Four particles on a line with contact forces, of masses 5, 5, 1 and 5

In the 1D continuum (ħ = 1), four particles with masses 5, 5, 1 and 5 have
H = p₁²/10 + p₂²/10 + p₃²/2 + p₄²/10 − 4δ(x₁₂) − 6δ(x₁₃) − 6δ(x₁₄) − 6δ(x₂₃) − 6δ(x₂₄) − δ(x₃₄).
E is the bottom of the spectrum at zero total momentum, with no exchange symmetry imposed. Here xᵢⱼ = xᵢ − xⱼ.

Final and intermediate bounds are rounded outwards (lower ones down, upper ones up). Percentage gaps come from the printed bounds.

1. Pairs. If the momentum k is conjugate to a separation x, the lowest level of ak² − gδ(x) is −g²/(4a). A sum of such terms is at least the sum of their minima, and repulsions can be dropped. If each particle splits its kinetic energy equally among its pairs, they get a = 1/15, 0.2, 1/15, 0.2, 1/15, 0.2, and E ≥ −(16/(1/15) + 2·36/0.2 + 2·36/(1/15) + 1/0.2)/4 = −1685/4 ≥ −421.3.

2. Local energy. The kinks of ψ = exp(−(5/6)(12|x₁₂| + 6|x₁₃| + 18|x₁₄| + 6|x₂₃| + 18|x₂₄| + |x₃₄|)) cancel every δ. With the particles in a given order, ψ decays along each gap at a rate that sums the coefficients across it. Let Q = Σ (change of rate at a particle)²/(its mass). With rates in units of 5/6, Hψ/ψ = −(25/72)Q. Up to symmetry the orders are
1234: rates 36, 48, 37; Q = 36²/5 + 12²/5 + 11² + 37²/5 = 682.8
1243: rates 36, 48, 13; Q = 36²/5 + 12²/5 + 35²/5 + 13² = 702
1324: rates 36, 37, 37; Q = 36²/5 + 1² + 37²/5 = 534
1342: rates 36, 37, 36; Q = 36²/5 + 1² + 1²/5 + 36²/5 = 519.6
1423: rates 36, 37, 13; Q = 36²/5 + 1²/5 + 24²/5 + 13² = 543.6
3124: rates 13, 37, 37; Q = 13² + 24²/5 + 37²/5 = 558
By Barta's inequality the worst order, 1243, gives E ≥ −(25/72)·702 = −975/4 ≥ −243.8.

3. The same ψ as a trial state. An order's weight is its relative multiplicity (1 unless marked) over the product of its rates:
Σ weights = 1/63936 + 1/22464 + 1/49284 + 1/47952 + 1/17316 + 1/17797 ≤ 0.00021525,
Σ weights·Q = 682.8/63936 + 702/22464 + 534/49284 + 519.6/47952 + 543.6/17316 + 558/17797 ≥ 0.12634,
so E ≤ −(25/72)·0.12634/0.00021525 ≤ −203.8.

Result: −243.8 ≤ E ≤ −203.8. Relative to the trial state's total binding, 203.8, the gaps are 107% (equal shares) and 19.6% (local energy). Orders equivalent to 1243 hold 20.7% of ψ², and those equivalent to 1423, with the largest weight, hold 26.8%.

The same argument bounds each pair of fragments. Their largest Q add up to one of these values, each shown for one split:
234 and 1: 24²/5 + 17²/5 + 7² = 222
124 and 3: 30²/5 + 6²/5 + 36²/5 = 446.4
123 and 4: 18²/5 + 6²/5 + 12² = 216
34 and 12: 1² + 1²/5 + 12²/5 + 12²/5 = 58.8
24 and 13: 18²/5 + 18²/5 + 6²/5 + 6² = 172.8
So the break-up threshold is at least −(25/72)·446.4 = −155, and the cluster is bound by at least 48.8.

Second case. Four particles with masses 5, 5, 5 and 1 have
H = p₁²/10 + p₂²/10 + p₃²/10 + p₄²/2 − 6δ(x₁₂) − δ(x₁₃) − 2δ(x₁₄) − δ(x₂₃) − 2δ(x₂₄) + δ(x₃₄).

1. Pairs. If each particle splits its kinetic energy equally among its attractive pairs, they get a = 1/15, 1/12, 17/60, 1/12, 17/60, and E ≥ −(36/(1/15) + 2/(1/12) + 2·4/(17/60))/4 = −2517/17 ≥ −148.06.

2. Local energy. The kinks of ψ = exp(−(5/6)(18|x₁₂| + 3|x₁₃| + 2|x₁₄| + 3|x₂₃| + 2|x₂₄| − |x₃₄|)) cancel every δ. With rates in units of 5/6, Hψ/ψ = −(25/72)Q. Up to symmetry the orders are
1234: rates 23, 10, 3; Q = 23²/5 + 13²/5 + 7²/5 + 3² = 158.4
1243: rates 23, 10, 5; Q = 23²/5 + 13²/5 + 5² + 5²/5 = 169.6
1324: rates 23, 22, 3; Q = 23²/5 + 1²/5 + 19²/5 + 3² = 187.2
1342: rates 23, 22, 23; Q = 23²/5 + 1²/5 + 1² + 23²/5 = 212.8
1423: rates 23, 22, 5; Q = 23²/5 + 1² + 17²/5 + 5²/5 = 169.6
3124: rates 5, 22, 3; Q = 5²/5 + 17²/5 + 19²/5 + 3² = 144
By Barta's inequality the worst order, 1342, gives E ≥ −(25/72)·212.8 = −665/9 ≥ −73.89.

3. The same ψ as a trial state.
Σ weights = 1/690 + 1/1150 + 1/1518 + 1/11638 + 1/2530 + 1/330 ≤ 0.0064891,
Σ weights·Q = 158.4/690 + 169.6/1150 + 187.2/1518 + 212.8/11638 + 169.6/2530 + 144/330 ≥ 1.0220,
so E ≤ −(25/72)·1.0220/0.0064891 ≤ −54.68.

Result: −73.89 ≤ E ≤ −54.68. Relative to the trial state's total binding, 54.68, the gaps are 171% (equal shares) and 35.1% (local energy). Orders equivalent to 1342 hold 1.3% of ψ², and those equivalent to 3124, with the largest weight, hold 46.7%.

The same argument bounds each pair of fragments. Their largest Q (0 for one without attraction) add up to one of these values, each shown for one split:
234 and 1: 5²/5 + 3² + 2²/5 = 14.8
124 and 3: 20²/5 + 20²/5 = 160
123 and 4: 21²/5 + 21²/5 = 176.4
34 and 12: 18²/5 + 18²/5 = 129.6
24 and 13: 2²/5 + 2² + 3²/5 + 3²/5 = 8.4
So the break-up threshold is at least −(25/72)·176.4 = −61.25, which is too low for −54.68 to prove binding.

Third case. Four particles with masses 5, 5, 5 and 1 have
H = p₁²/10 + p₂²/10 + p₃²/10 + p₄²/2 + δ(x₁₂) − 3δ(x₁₃) − δ(x₁₄) − 3δ(x₂₃) − δ(x₂₄) − δ(x₃₄).

1. Pairs. If each particle splits its kinetic energy equally among its attractive pairs, they get a = 1/12, 13/60, 1/12, 13/60, 0.2, and E ≥ −(2·9/(1/12) + 2/(13/60) + 1/0.2)/4 = −2993/52 ≥ −57.56.

2. Local energy. The kinks of ψ = exp(−(5/6)(−3|x₁₂| + 9|x₁₃| + |x₁₄| + 9|x₂₃| + |x₂₄| + |x₃₄|)) cancel every δ. With rates in units of 5/6, Hψ/ψ = −(25/72)Q. Up to symmetry the orders are
1234: rates 7, 20, 3; Q = 7²/5 + 13²/5 + 17²/5 + 3² = 110.4
1243: rates 7, 20, 19; Q = 7²/5 + 13²/5 + 1² + 19²/5 = 116.8
1324: rates 7, 8, 3; Q = 7²/5 + 1²/5 + 5²/5 + 3² = 24
1342: rates 7, 8, 7; Q = 7²/5 + 1²/5 + 1² + 7²/5 = 20.8
1423: rates 7, 8, 19; Q = 7²/5 + 1² + 11²/5 + 19²/5 = 107.2
3124: rates 19, 8, 3; Q = 19²/5 + 11²/5 + 5²/5 + 3² = 110.4
By Barta's inequality the worst order, 1243, gives E ≥ −(25/72)·116.8 = −365/9 ≥ −40.56.

3. The same ψ as a trial state.
Σ weights = 1/420 + 1/2660 + 1/168 + 1/392 + 1/1064 + 1/456 = 67/4655 ≤ 0.014394,
Σ weights·Q = 110.4/420 + 116.8/2660 + 24/168 + 20.8/392 + 107.2/1064 + 110.4/456 = 3936/4655 ≥ 0.84554,
so E ≤ −(25/72)·0.84554/0.014394 ≤ −20.39.

Result: −40.56 ≤ E ≤ −20.39. Relative to the trial state's total binding, 20.39, the gaps are 182% (equal shares) and 98.9% (local energy). Orders equivalent to 1243 hold 2.6% of ψ², and those equivalent to 1324, with the largest weight, hold 41.4%.

The same argument bounds each pair of fragments. Their largest Q (0 for one without attraction) add up to one of these values, each shown for one split:
234 and 1: 10²/5 + 10²/5 = 40
124 and 3: 2²/5 + 4²/5 + 2² = 8
123 and 4: 6²/5 + 12²/5 + 18²/5 = 100.8
34 and 12: 1²/5 + 1² = 1.2
24 and 13: 1²/5 + 1² + 9²/5 + 9²/5 = 33.6
So the break-up threshold is at least −(25/72)·100.8 = −35, which is too low for −20.39 to prove binding.